Bounds on the charge gap of sesquifulvalene in the Pariser–Parr–Pople model

The molecule is C₁₂H₁₀, with the SMILES C1=CC=CC(=C2C=CC=C2)C=C1. Its 12 carbons, numbered in that order, have one π orbital each, and the 13 bonds are 1–2–…–10, 11–12, 1–12, 5–11 and 6–10. The Hamiltonian is H = −Σ tᵢⱼhᵢⱼ + U Σ nᵢ↑nᵢ↓ + Σ Vᵢⱼ(nᵢ − 1)(nⱼ − 1), where hᵢⱼ = Σσ (c†ᵢσ cⱼσ + h.c.) hops along a bond. The hopping tᵢⱼ is 2.6 eV on 1–2, 3–4, 5–6, 7–8, 9–10 and 11–12, and 2.2 eV on the other bonds, with U = 11.26 eV. The geometry is idealized as flat, with bonds of 1.4 Å, regular rings and radial bonds from the rings; 4–5–6–7 is trans. The last sum has each pair of atoms once. At r Å apart, Vᵢⱼ is Ohno's form U/√(1 + (Ur/14.4)²) rounded to 0.01 eV, which at the shortest distances gives 7.59 eV at 1.40 Å, 5.54 eV at 2.265 Å and 5.35 eV at 2.37 Å.

E(N) is the lowest energy of this finite lattice model with N π electrons and any spin. We bound Δ = E(13) + E(11) − 2E(12), the model's ionization energy less its electron affinity.

Bounds are rounded outwards (lower ones down, upper ones up). Differences and percentages come from the printed numbers.

The Hückel levels are −5.4143, −4.5124, −3.2110, −3.0623, −1.7231, −1.2524, 1.0437, 1.3225, 3.4381, 3.9231, 4.3397 and 5.1083 eV, so 12 free electrons close a shell below a gap of 2.2961 eV. Atom by atom, the frontier orbitals are (0.27, 0.27, −0.17, −0.31, 0.02, 0.53, 0.14, −0.38, −0.38, 0.14, −0.31, −0.17) at −1.2524 eV and (0.25, 0.25, −0.42, −0.05, 0.51, −0.13, −0.27, 0.22, 0.22, −0.27, −0.05, −0.42) at 1.0437 eV. The interaction alone is least for occupations such as 111111111110, 111111111111 and 211111111111, with 11, 12 and 13 electrons.

energy | N = 11 | N = 12 | N = 13 | second difference
free electrons | −37.0986 | −38.3510 | −37.3073 | 2.2961
least interaction energy | 0 | 0 | 11.26 | 11.26
best determinant found (upper bounds) | −27.707 | −25.451 | −16.703 | 6.492
Lanczos vector (upper bounds) | −29.259 | −27.300 | −18.195 | 7.146

The Lanczos vectors have spins 1/2, 0 and 1/2. To prove Δ > 0, lower bounds on E(11) and E(13) must add up to more than 2×(−27.300) = −54.600 eV. For each N we minimize ⟨H⟩ over moments for which ⟨A†B⟩ is a positive semidefinite matrix and ⟨A†(Σnᵢ − N)⟩ = 0, averaging over the symmetry (1↔2, 3↔12, 4↔11, 7↔10, 8↔9), and verify the dual solution in interval arithmetic. For N = 11 and 13 every multiplet has a member with total Sᶻ = ½, so that is fixed too. Rung 0 draws A and B from 1, cᵢσ, nᵢ, nᵢ↑nᵢ↓, cᵢ↑cᵢ↓ and the spins Sᵢ, and each later rung adds a family, all together with adjoints, spin-rotated images and i ↔ j.

rung | added | most moments | seconds | E(11) ≥ | E(12) ≥ | E(13) ≥ | Δ ≥ | Δ ≤
0 | – | 474 | 0.8 | −38.965 | −37.521 | −27.907 | −12.272 | 27.588
1 | nᵢ↓cᵢ↑ on the 12 atoms | 680 | 1.3 | −34.911 | −32.600 | −23.880 | −4.191 | 17.746
2 | c†ᵢσ cⱼσ′ and cᵢσ cⱼσ′ on the 13 bonds | 1986 | 17 | −31.704 | −29.532 | −20.710 | 2.186 | 11.610
3 | Sᶻᵢcⱼ↑ + S⁻ᵢcⱼ↓ on the 13 bonds | 2764 | 32 | −31.228 | −28.963 | −20.228 | 3.144 | 10.472
4 | nᵢcⱼ↑ on the 13 bonds | 4068 | 83 | −30.694 | −28.438 | −19.732 | 4.174 | 9.422

Rung 2 is the first to prove Δ > 0. By the last, 12 electrons are favoured over both 11 and 13 for every chemical potential between −27.300 + 30.694 = 3.394 and −19.732 + 27.300 = 7.568 eV. From rung 3 on, the interaction provably widens the free gap of 2.2961 eV. The last brackets on the three energies are 1.435, 1.138 and 1.537 eV wide, which makes that on Δ 5.248 eV wide, or 73% of the trial states' |Δ|.

Rung 3 gives these bounds when it is told less about the sector.

rung 3 with | E(11) ≥ | E(12) ≥ | E(13) ≥ | Δ ≥ | Δ ≤
no condition on Sᶻ | −31.425 | −28.963 | −20.442 | 2.733 | 10.472
only ⟨Σnᵢ⟩ = N | −31.425 | −28.963 | −20.442 | 2.733 | 10.472

These are some of the last rung's uncertified moments, with the symmetry-averaged trial states' in brackets.

moment | N = 11 | N = 12 | N = 13
⟨n₁⟩ | 0.897 (0.882) | 0.984 (0.984) | 1.086 (1.022)
⟨n₃⟩ | 0.891 (0.868) | 0.990 (0.989) | 1.091 (1.153)
⟨n₄⟩ | 0.928 (0.907) | 0.971 (0.967) | 1.051 (0.928)
⟨n₅⟩ | 0.922 (0.895) | 0.965 (0.964) | 1.010 (1.109)
⟨n₆⟩ | 0.963 (0.863) | 1.018 (1.011) | 1.087 (1.123)
⟨n₇⟩ | 0.944 (1.079) | 1.049 (1.056) | 1.097 (1.127)
⟨n₈⟩ | 0.898 (0.886) | 1.014 (1.017) | 1.126 (1.155)
Σ⟨nᵢ↑nᵢ↓⟩ | 1.731 (1.931) | 2.196 (2.291) | 2.759 (2.938)